Ground-state energy in 10 dimensions of matter with the Yukawa repulsion exp(−10r)/r

Identical classical particles lie in 10 dimensions at mean density 1, with the pair energy v(r) = exp(−10r)/r. Bound e₀, the infimum of the energy per particle e over all periodic configurations, with any cell and any number of particles in it.

Bounds are rounded outwards (lower ones down, upper ones up). Gaps come from the printed bounds.

The potential is a mixture of Gaussians, v = ∫ exp(−τr²) dμ with dμ = exp(−25/τ) dτ/√(πτ). Each is positive and has a positive transform, so it contributes at least the larger of 0 and [(π/τ)⁵ − 1]/2. So split v at τ = π into the narrow part s and the wide part w, with ŵ(k) = ∫₀^π (π/τ)⁵ exp(−π²k²/τ) dμ. Poisson summation gives
e = b + ½ Σ n s(r) + ½ Σ m ŵ(k),
where n is the mean number of partners at distance r, m ≥ 0 is the Bragg intensity at |k| > 0 (1 for each reciprocal vector of a lattice), and transforms use exp(−2πik·x). Both sums are nonnegative, as in Onsager's argument, so e₀ ≥ b = [ŵ(0) − w(0)]/2 ≈ (0.0000706056 − 0.0000375385)/2, which rounds down to 0.000016533.

Crystals, with both sums taken over all shells and their tails bounded:
crystal | first two r (n) | ½ Σ n s | first two k (m) | ½ Σ m ŵ | e, at most
D₁₀⁺ | 1.414 (180), 1.581 (512) | 0.00004571 | 1.414 (180), 1.581 (512) | 0.00000827 | 0.00007052
D₁₀ | 1.32 (180), 1.866 (3380) | 0.00010286 | 1.072 (20), 1.516 (180) | 0.00001504 | 0.00013444
A₁₀ | 1.254 (110), 1.774 (1980) | 0.00013531 | 1.075 (22), 1.442 (110) | 0.00001644 | 0.00016829
D₁₀* | 1.072 (20), 1.516 (180) | 0.00020819480 | 1.32 (180), 1.866 (3380) | 0.00001367221 | 0.00023841
A₁₀* | 1.075 (22), 1.442 (110) | 0.00022505 | 1.254 (110), 1.774 (1980) | 0.00001539 | 0.00025698
ℤ¹⁰ | 1 (20), 1.414 (180) | 0.00046845 | 1 (20), 1.414 (180) | 0.00002546 | 0.00051045

The sums can't both be small. For any radial Schwartz function g, Σ n g(r) − Σ m ĝ(k) = ĝ(0) − g(0), so g ≤ s and ĝ ≥ −ŵ give Cohn and Kumar's bound e₀ ≥ b + [ĝ(0) − g(0)]/2. One shell, the same in r and k, satisfies this identity for every cubic in x = πr² times e⁻ˣ if 2x² − 21x + 42 = 0 and n = m = eˣ/((2/5)x − 1). The larger root is x = 7.812, so r = 1.5769 and n = 1162. A cubic can thus gain at most (1162/2)(5.073×10⁻⁸ + 1.133×10⁻⁸), which rounds up to 3.61×10⁻⁵. With x = πr² and y = πk², the transform takes x, x², x³ times e⁻ˣ to 5 − y, 30 − 12y + y², 210 − 126y + 21y² − y³ times e⁻ʸ. So
g = (3.38×10⁻⁵ + (7.02×10⁻⁶)x + (6.28×10⁻⁶)x² − (7.31×10⁻⁷)x³) e⁻ˣ has
ĝ = (0.00010379 + (9.726×10⁻⁶)y − (9.071×10⁻⁶)y² + (7.31×10⁻⁷)y³) e⁻ʸ.
Interval arithmetic proves both inequalities for this pair, which gains 3.4995×10⁻⁵: e₀ ≥ 0.000051.

Optimized polynomials, verified in the same way. Gaps are relative to the upper bound. The shells (uncertified) are the first with a weight over 0.001 in the relaxed optimum, the cheapest n, m ≥ 0 that obey Poisson's formula to that degree. No configuration need have them.
degree | r (n) | k (m) | lower bound | gap | seconds
3 | 1.577 (1162) | 1.577 (1162) | 0.0000525 | 26% | 0.07
7 | 1.521 (723), 2.152 (1.64×10⁴) | 1.521 (723), 2.153 (16425) | 0.00006067 | 14% | 0.1
11 | 1.509 (649), 2.086 (10338) | 1.509 (649), 2.086 (1.03×10⁴) | 0.00006247 | 11% | 0.1
19 | 1.505 (626), 2.062 (8640) | 1.505 (626), 2.062 (8640) | 0.00006305 | 11% | 0.2
31 | 1.504 (624), 2.06 (8465) | 1.504 (624), 2.06 (8465) | 0.00006310 | 11% | 0.3
So 0.00006310 ≤ e₀ ≤ 0.00007052.

On the D₁₀⁺ crystal, the slack n (s − g)/2 or m (ŵ + ĝ)/2 of the last g is shared as 43.7% at r = 1.414, 16.8% at r = 1.581, 2.1% at r = 2, 21.7% at k = 1.414, 10.6% at k = 1.581, 1.8% at k = 2 and 3.3% farther out.

With the g of degree 31, Σ n (s − g) is at most twice the gap of 7.42×10⁻⁶ in any configuration at least as good as the best crystal here. For r ≤ 1.2, s − g ≥ 2.5×10⁻⁶, so a particle averages at most 6.0 partners there, where an ideal gas has 16.